Delsarte–Yudin bounds for 34 particles on a circle with the soft-core repulsion 1/(1 + (r/0.8)⁶)

N = 34 classical particles lie on the unit circle in ℝ², and r is the chord between two. The energy E sums 1/(1 + (r/0.8)⁶) over all 561 pairs, and E₀ is its minimum. Particles may coincide.

Bounds are rounded outwards (lower ones down, upper ones up). Gaps and the slack on the trial come from the printed bounds, and shares of the slack are rounded so that they add up.

Write 1/(1 + (r/0.8)⁶) as f(t), with t = x·y = 1 − r²/2. For a pair at the angle θ put P_k(t) = cos kθ. By the addition theorem, each structure factor S_k = 1 + (1/17) Σ_pairs P_k(t) is a sum of squares. For h = Σ c_k P_k,
E = 578 c₀ − 17 h(1) + Σ_pairs (f − h) + 17 Σ_(k≥1) c_k S_k,
so E₀ ≥ 578 c₀ − 17 h(1) if h ≤ f and c₁, c₂, … ≥ 0. Numerically f = 0.280 + 0.462 P₁ + 0.270 P₂ + 0.0943 P₃ − 0.0116 P₄ − 0.0481 P₅ − 0.0416 P₆ + … The negative P₄ term rules out h = f.

Linear programs find h, and interval arithmetic proves h ≤ f. The dual optimum (uncertified) gives a particle w partners at each contact point t, and its first negative S_k shows the least degree worth trying next.
degree | t (w) with w ≥ 0.01 | f(t) | lower bound | next S_k ≤ −0.002 (k ≤ 34) | seconds
1 | −0.03 (33) | 0.029 | 16 | S₂ = −32 | 0.06
2 | −1 (11.2), 0.469 (21.8) | 0.004, 0.18 | 67.2 | S₃ = −32 | 0.04
3 | −0.755 (15.4), 0.481 (13.5), 1 (4.1) | 0.006, 0.19, 1 | 115.07 | S₄ = −15 | 0.03
4 | −1 (4.4), −0.626 (10.9), 0.399 (12.3), 1 (5.3) | 0.004, 0.008, 0.131, 1 | 119.79 | S₇ = −12 | 0.06
7 | −0.943 (6.5), −0.57 (8.9), 0.401 (12.2), 1 (5.3) | 0.004, 0.008, 0.132, 1 | 119.94 | S₈ = −10 | 0.04
9 | −0.954 (5.2), −0.669 (8.9), −0.127 (1.9), 0.405 (11.7), 1 (5.4) | 0.004, 0.007, 0.022, 0.135, 1 | 120.278 | S₁₂ = −1.8 | 0.04
12 | −1 (0.33), −0.949 (5), −0.665 (8.8), −0.125 (1.9), 0.407 (11.7), 1 (5.4) | 0.004, 0.004, 0.007, 0.022, 0.136, 1 | 120.281 | S₁₃ = −1.8 | 0.06
16 | −0.959 (5.3), −0.655 (8.9), −0.142 (2), 0.415 (11.6), 1 (5.3) | 0.004, 0.007, 0.022, 0.141, 1 | 120.288 | – | 0.1

The best of 300 descents puts the particles on 5 sites, to within r = 0.02: 4 sites holding 7 and 1 site holding 6. Pairs of sites lie at t = −0.825 (×2), −0.805 (×2), −0.784 (×1), 0.296 (×3), 0.328 (×2). Its S_k start 0.013, 0.021, 0.043, 0.16, 34, 0.026. Its verified energy gives 120.288 ≤ E₀ ≤ 121.094. Random positions average 156.81, so the correlation energy (the amount that the upper bound saves) is 35.72. Relative to the correlation energy, the gap is 294% at degree 1, 151% at 2, 17% at 3, 3.7% at 4, 3.2% at 7, 2.3% at 9, 2.3% at 12 and 2.3% at 16.

A short certificate is exactly
h = 0.23743 + 0.3922 P₁ + 0.2355 P₂ + 0.1 P₃ + 0.0245 P₄ + 0.0041 P₇ + 0.0043 P₈ + 0.0018 P₉,
with h ≤ f proved on 23 subintervals. It has h(1) = 0.99983 against f(1) = 1, so E₀ ≥ 120.237. Its slack on the trial is 0.857. From unrounded values, the S_k supply 38.5% of that, including S₁ (10.3%), S₂ (9.7%), S₃ (8.5%) and S₄ (7.8%). The table shares out the rest, assigning the trial's pairs to the nearest local minimum of f − h.
t | P₁, P₂, P₃, P₄, P₇, P₈, P₉ | f | h | pairs | share of slack
−0.954 | −0.954, 0.82, −0.611, 0.346, 0.532, −0.761, 0.921 | 0.00437 | 0.00437 | 98 | 4.5%
−0.664 | −0.664, −0.118, 0.821, −0.972, −0.932, 0.89, −0.25 | 0.00706 | 0.00701 | 133 | 5.5%
−0.128 | −0.128, −0.967, 0.376, 0.871, 0.782, 0.518, −0.915 | 0.02232 | 0.02213 | 0 | 0%
0.405 | 0.405, −0.672, −0.949, −0.097, −0.221, −0.981, −0.574 | 0.13462 | 0.13457 | 231 | 49.5%
1 | 1, 1, 1, 1, 1, 1, 1 | 1.00000 | 0.99983 | 99 | 2.0%

The same h gives E₀ ≥ 0.118715N² − 0.499915N for every N.
N | lower | trial's sites × occupancy | upper
32 | 105.566 | 2×7 + 3×6 | 106.532
33 | 112.783 | 3×7 + 2×6 | 113.775
34 | 120.237 | 4×7 + 1×6 | 121.094
35 | 127.928 | 5×7 | 128.485
36 | 135.857 | 1×8 + 4×7 | 136.784

Must particles come close? If all pairs have r ≥ r₀, h ≤ f is only needed there, and degree 34 gives E ≥ 120.370 for r₀ = 0.02, E ≥ 120.804 for r₀ = 0.05 and E ≥ 128.42 for r₀ = 0.1. The last exceeds the upper bound, so every ground state has a pair with r < 0.1.